Magnetization steps of spins 1/2 on a polyhedron of 17 triangles and 3 pentagons

All 15 sites have spin s = 1/2. H = Σ J Sᵢ·Sⱼ over 33 bonds:
J = 1 on the path 1–2–…–15, 1–3, 1–7, 2–14, 4–6, 4–11, 4–13, 4–15, 5–7, 6–10, 6–11, 7–9, 7–10, 8–14, 9–12, 9–14, 10–12, 11–13, 12–14, 13–15
Bound the lowest energy E(S) of each total spin. With M the total Sᶻ, which M are provably the ground state's in H − hM?

Bounds on E(S) are rounded outwards (lower ones down, upper ones up), and the largest ε is rounded up. Gaps, steps and percentages come from the printed numbers.

The polarized state has E(15/2) = 33×0.25 = 8.25. A magnon Σ uᵢS⁻ᵢ lowers this by ε if εuᵢ = Σⱼ J sⱼ(uᵢ − uⱼ). Here Σⱼ J sⱼ is 1.5 on {1,2,3,5,8,15}, 3 on {4,7,14} and 2.5 on {6,9…13}, which leads to ε(ε² − (11/2)ε + 27/4)²(ε³ − (13/2)ε² + (51/4)ε − 57/8)²(ε⁴ − 9ε³ + (107/4)ε² − (117/4)ε + 75/8) = 0. The largest ε is the top root of ε⁴ − 9ε³ + (107/4)ε² − (117/4)ε + 75/8, just under 3.9536. Magnons are bosons whose hard cores and SᶻSᶻ repulsion (J > 0) only raise the energy, so E(15/2 − k) ≥ 8.25 − 3.9536k, and ε is the saturation field.

For S = 9/2, split H − (343/94)M into solvable pieces and their symmetry images, whose minima add up to a lower bound. S(A) sums the spins on the sites A, and a ⊗ b → c gives the sizes of two spins and of their sum. M′ is a piece's own M:
  (14/47) S₅·S₆ − (14/47)M′ is least at 1/2 ⊗ 1/2 → 0: (14/47)×(−3/4) − (14/47)×0 = −21/94; likewise S₈·S₉ and S₁₃·S₁₅
  (23/282) S₄·S(3,6) − (23/188)M′ is least at 1/2 ⊗ 1 → 1/2: (23/282)×(−1) − (23/188)×(1/2) = −161/1128; likewise S₄·S(3,13), S₇·S(1,6), S₇·S(1,9), S₁₄·S(2,9) and S₁₄·S(2,13)
  (3/47) S₄·S(3,11) − (9/94)M′ is least at 1/2 ⊗ 1 → 1/2: (3/47)×(−1) − (9/94)×(1/2) = −21/188; likewise S₇·S(1,10) and S₁₄·S(2,12)
  (27/47) S₄·S(3,5,15) − (54/47)M′ is least at 1/2 ⊗ 3/2 → 1: (27/47)×(−5/4) − (54/47)×1 = −351/188; likewise S₇·S(1,5,8) and S₁₄·S(2,8,15)
  (7/141) S₄·S(3,6,11,13) is least at 1/2 ⊗ 2 → 3/2: (7/141)×(−3/2) = −7/94; likewise S₇·S(1,6,9,10) and S₁₄·S(2,9,12,13)
  (7/94) S₄·S(3,5,6,11,13) is least at 1/2 ⊗ 5/2 → 2: (7/94)×(−7/4) = −49/376 [6 images]
  (1/2) S(1,2,3)² − (3/2)M′ is least at spin 1/2: (1/2)×(3/4) − (3/2)×(1/2) = −3/8
  (33/188) S(4,5,6)² − (99/188)M′ is least at spin 1/2: (33/188)×(3/4) − (99/188)×(1/2) = −99/752; likewise S(4,13,15)², S(5,6,7)², S(7,8,9)², S(8,9,14)² and S(13,14,15)²
  (26/141) S(4,6,11)² − (26/47)M′ is least at spin 1/2: (26/141)×(3/4) − (26/47)×(1/2) = −13/94; likewise S(4,11,13)², S(6,7,10)², S(7,9,10)², S(9,12,14)² and S(12,13,14)²
  (89/282) S(6,10,11)² − (89/94)M′ is least at spin 1/2: (89/282)×(3/4) − (89/94)×(1/2) = −89/376; likewise S(9,10,12)² and S(11,12,13)²
  (26/141) S(10,11,12)² − (26/47)M′ is least at spin 1/2: (26/141)×(3/4) − (26/47)×(1/2) = −13/94
Bonds in several pieces get their full J: 27/47 + 2×23/282 + 2×7/94 + 3/47 + 7/141 = 1 on 1–7; 27/47 + 33/94 + 7/94 = 1 on 4–5; 52/141 + 33/94 + 23/282 + 2×7/94 + 7/141 = 1 on 4–6; 2×52/141 + 2×7/94 + 3/47 + 7/141 = 1 on 4–11; 2×33/94 + 14/47 = 1 on 5–6; 89/141 + 52/141 = 1 on 6–10, 10–11 (and bonds equivalent by symmetry). The pieces' fields total 3/2 + 54/47 + 2×23/188 + 9/94 = 281/94 on 1, 2, 3; 54/47 + 2×26/47 + 2×99/188 + 2×23/188 + 9/94 = 343/94 on 4, 7, 14; 2×54/47 + 2×99/188 + 14/47 = 343/94 on 5, 8, 15; 89/94 + 2×26/47 + 2×99/188 + 14/47 + 2×23/188 = 343/94 on 6, 9, 13; 2×89/94 + 3×26/47 + 9/94 = 343/94 on 10, 11, 12. The field missing on single spins costs at most 3×(31/47)×(1/2) = 93/94. Subtract the squares' s(s+1) terms, 3207/376. The sum is −3×21/94 − 6×161/1128 − 3×21/188 − 3×351/188 − 3×7/94 − 6×49/376 − 3/8 − 6×99/752 − 6×13/94 − 3×89/376 − 13/94 − 93/94 − 3207/376 = −979/47, so at M = S, E(S) ≥ −979/47 + (343/94)S.

A moment bound minimizes ⟨H⟩ requiring only ⟨O†O⟩ ≥ 0 for spin polynomials O of a given degree, and that S² acts as S(S+1) in the moments used. From degree 2 it also uses two facts about a sector's lowest state: ⟨[H, Sᵢ·Sⱼ×Sₖ]⟩ = 0, and ⟨[O, [H, O]]⟩ ≥ 0 for O = Σ c Sᵢ·Sⱼ. At S = 9/2 the sizes are 25 (<0.1 s) and 755 (2 s) moments. Certified bounds on E(S), with the pieces retuned for each S:
S | multiplets | magnons ≥ | pieces ≥ | degree 1 ≥ | degree 2 ≥ | trial ≤
13/2 | 14 | 4.296 | 3.994 | −5.220 | 4.266 | 4.297
11/2 | 90 | 0.342 | −0.262 | −7.798 | 0.573 | 0.709
9/2 | 350 | −3.611 | −4.410 | −9.628 | −2.621 | −2.537
7/2 | 910 | −7.565 | −7.250 | −10.868 | −4.780 | −4.566
5/2 | 1638 | −11.518 | −9.584 | −11.616 | −6.177 | −5.761
3/2 | 2002 | −15.472 | −9.750 | −11.960 | −7.060 | −6.607
1/2 | 1430 | −19.426 | −9.750 | −11.966 | −7.380 | −6.956

Relative to the spectrum's width, about 8.25 + 6.956 = 15.206, the worst gaps to the trial energies are 82% for magnons (at S = 1/2), 25% for pieces (at S = 5/2), 63% for degree 1 (at S = 13/2) and 3.0% for degree 2 (at S = 3/2).

M = S is lowest wherever its trial energy − hS is below the lower bound − hS′ of every other spin S′. That proves these steps below saturation:
  M = 7/2 between h = −4.566 + 6.177 = 1.611 and −2.621 + 4.566 = 1.945
  M = 9/2 between h = −2.537 + 4.78 = 2.243 and 0.573 + 2.537 = 3.11
  M = 11/2 between h = 0.709 + 2.621 = 3.33 and 4.296 − 0.709 = 3.587
  M = 13/2 between h = 4.297 − 0.573 = 3.724 and 8.25 − 4.297 = 3.953
The widest of these, at 3/5 of the full M, spans 22% of the saturation field. The table leaves M = 1/2, 3/2 and 5/2 undecided.